Lehmann's bounds on two ¹A₁ levels of HeH₄⁴⁺ (square pyramid, R = 2 bohr)

Two electrons move in the continuum around fixed nuclei: He is the apex of a square pyramid with every edge R, and H(1), H(2), H(3) and H(4) go round its base, where R = 2. In atomic units Ĥ = h₁ + h₂ + 1/r₁₂, with h = −∇²/2 − 2/r_He − 1/r_H(1) − 1/r_H(2) − 1/r_H(3) − 1/r_H(4). Energies omit the nuclear repulsion, 4·1/2 + 4·2/2 + 2·1/2.828 ≈ 6.707. The point group is C4v, with He at (0, 0, 0.94) and H(1) at (1.41, 0, −0.47) and the others placed by symmetry. In the sector ¹A₁ (totally symmetric), the levels are E₀ ≤ E₁ ≤ …, with each multiplet counted once. Enclose the lowest few together.

Energy bounds are rounded outwards (lower ones and ρ down, upper ones up), and certified gaps are rounded up. The height above E₀ and its percentage come from the printed bounds.

The states of h below −0.81 are counted by the eigenvalues above 1 of its Birman–Schwinger kernel. Expanding that in 1925 Sturmians, with a bound on the rest, shows that eigenvalue number 30 is at most 0.968, so there are only 29: 9×a₁ + 7×e + 3×b₁ + 3×b₂. Gaussian orbitals |i⟩ approximate those, and 3×a₁ + b₁ + e + b₂ more allow for correlation. Bounds on their residuals prove h ≥ Σ eᵢ|i⟩⟨i| − 0.81(1 − P), where P projects on all 36. These are the main ones used below, with their radius about the centre of charge, their mean inverse distance from each kind of centre (which shows where they sit) and their e:

orbital | √⟨r²⟩ | ⟨1/r_He⟩ | ⟨1/r_H(1)⟩ | e
1a₁ | 1.17 | 1.86 | 0.55 | −4.078
2a₁ | 1.54 | 0.87 | 0.67 | −2.964
1e | 1.72 | 0.59 | 0.67 | −2.672
3a₁ | 2.4 | 0.62 | 0.44 | −1.923
4a₁ | 2.3 | 0.53 | 0.47 | −1.739
5a₁ | 3.0 | 0.52 | 0.37 | −1.470

Without repulsion a configuration has its bare energy, the sum of its e. A state with an electron outside P is only known to lie above −4.078 − 0.81 = −4.888, a ceiling on every bound from these orbitals. Bazley's projection restores part of the repulsion: by Cauchy–Schwarz, 1/r₁₂ is at least the operator that is (Q r₁₂ Q)⁻¹ on a set Q of configurations and 0 elsewhere, so that replacement lowers every level.

Alone in Q, a configuration is lifted by 1/⟨r₁₂⟩, which is less than its true ⟨1/r₁₂⟩, while the others stay at their bare energies. The lowest few are:

sector | configuration | bare | ⟨r₁₂⟩ | bare + 1/⟨r₁₂⟩ | ⟨1/r₁₂⟩
¹A₁ | (1a₁)² | −4.078 − 4.078 = −8.156 | 1.182 | −7.31 | 1.16
¹A₁ | 1a₁ 2a₁ | −4.078 − 2.964 = −7.042 | 1.717 | −6.46 | 0.834
¹A₁ | 1a₁ 3a₁ | −4.078 − 1.923 = −6.001 | 2.219 | −5.55 | 0.613
¹A₁ | (2a₁)² | −2.964 − 2.964 = −5.928 | 1.981 | −5.42 | 0.656
¹A₁ | 1a₁ 4a₁ | −4.078 − 1.739 = −5.817 | 2.593 | −5.43 | 0.533
¹A₁ | 1a₁ 5a₁ | −4.078 − 1.470 = −5.548 | 2.872 | −5.20 | 0.475
¹A₁ | (1e)² | −2.672 − 2.672 = −5.344 | 2.171 | −4.88 | 0.660

That projection supplies a ρ ≤ Eₙ. Take the lowest n Ritz functions ψ of K correlated Gaussians, with upper bounds λ and residuals r = (Ĥ − λ)ψ. If their matrix of (Ĥ − x)(Ĥ − ρ) has k negative eigenvalues, then at least k levels lie between x and ρ, so Eₙ₋ₖ > x. That is Lehmann's bound. Even with half its kinetic energy, h is certified to stay above −6.8. So with T the electrons' kinetic energy and any s > 0, Ĥ + c ≥ (T + s)/2 for c = 13.6 + s/2. Dividing the product by Ĥ + c gives a weighted bound, in which (ρ + c)μ takes the place of ‖r‖² when x is near λ, for a certified μ ≥ 2⟨r|(T + s)⁻¹|r⟩. For comparison, "one by one" estimates the gap from applying that to single functions from the top down, each taking as its ρ the better of the result for the level above and Bazley's bound on it.

¹A₁ has 12·13/2 (a₁⊗a₁) + 8·9/2 (e⊗e) + 4·5/2 (b₁⊗b₁) + 4·5/2 (b₂⊗b₂) = 134 configurations. With Q made from the lowest orbitals:

orbitals | size of Q | E₀ ≥ | E₁ ≥ | E₂ ≥
1 | 1 | −7.310 | −7.042 | −6.001
2 | 3 | −7.288 | −6.387 | −6.001
4 | 4 | −7.282 | −6.381 | −6.001
5 | 5 | −7.282 | −6.381 | −6.001
8 | 10 | −7.263 | −6.375 | −5.817
11 | 20 | −7.256 | −6.345 | −5.528
17 | 35 | −7.252 | −6.342 | −5.522
29 | 85 | −7.245 | −6.332 | −5.511
32 | 110 | −7.234 | −6.315 | −5.500
36 | 134 | −7.211 | −6.295 | −5.492

Take n = 2, ρ = −5.492, s = 5 and c = 16.1. In brackets is each Ritz value's gap to its weighted lower bound, with both rounded outwards:

K | λ₀ | λ₁ | seconds
4 | −7.067 (1.525) | −6.104 (1.890) | 0.2
8 | −7.132 (0.323) | −6.200 (0.752) | 0.5
16 | −7.154 (0.072) | −6.225 (0.239) | 1.3
32 | −7.158 (0.016) | −6.233 (0.051) | 4.4
64 | −7.1594 (0.0020) | −6.2348 (0.0072) | 17
128 | −7.15956 (0.00032) | −6.2350 (0.0012) | 62

At K = 128, the certified gaps compare with the estimates from the matrix's diagonal alone:

level | ‖r‖²/(ρ − λ) | unweighted gap | μ(ρ + c)/(ρ − λ) | weighted gap | one by one
E₀ | 0.239/1.66756 ≈ 0.14 | 0.15 | 4.74×10⁻⁵·10.608/1.66756 ≈ 0.00030 | 0.00032 | 0.00051
E₁ | 0.249/0.7430 ≈ 0.34 | 0.34 | 7.44×10⁻⁵·10.608/0.7430 ≈ 0.0011 | 0.0012 | 0.0011

level | leading configurations (uncertified) | best enclosure | height above E₀
E₀ | (1a₁)² 89%, 1a₁ 2a₁ 8% | [−7.15988, −7.15956] | —
E₁ | 1a₁ 2a₁ 86%, (1a₁)² 7% | [−6.2362, −6.2350] | [0.92336, 0.92488] (±0.082%)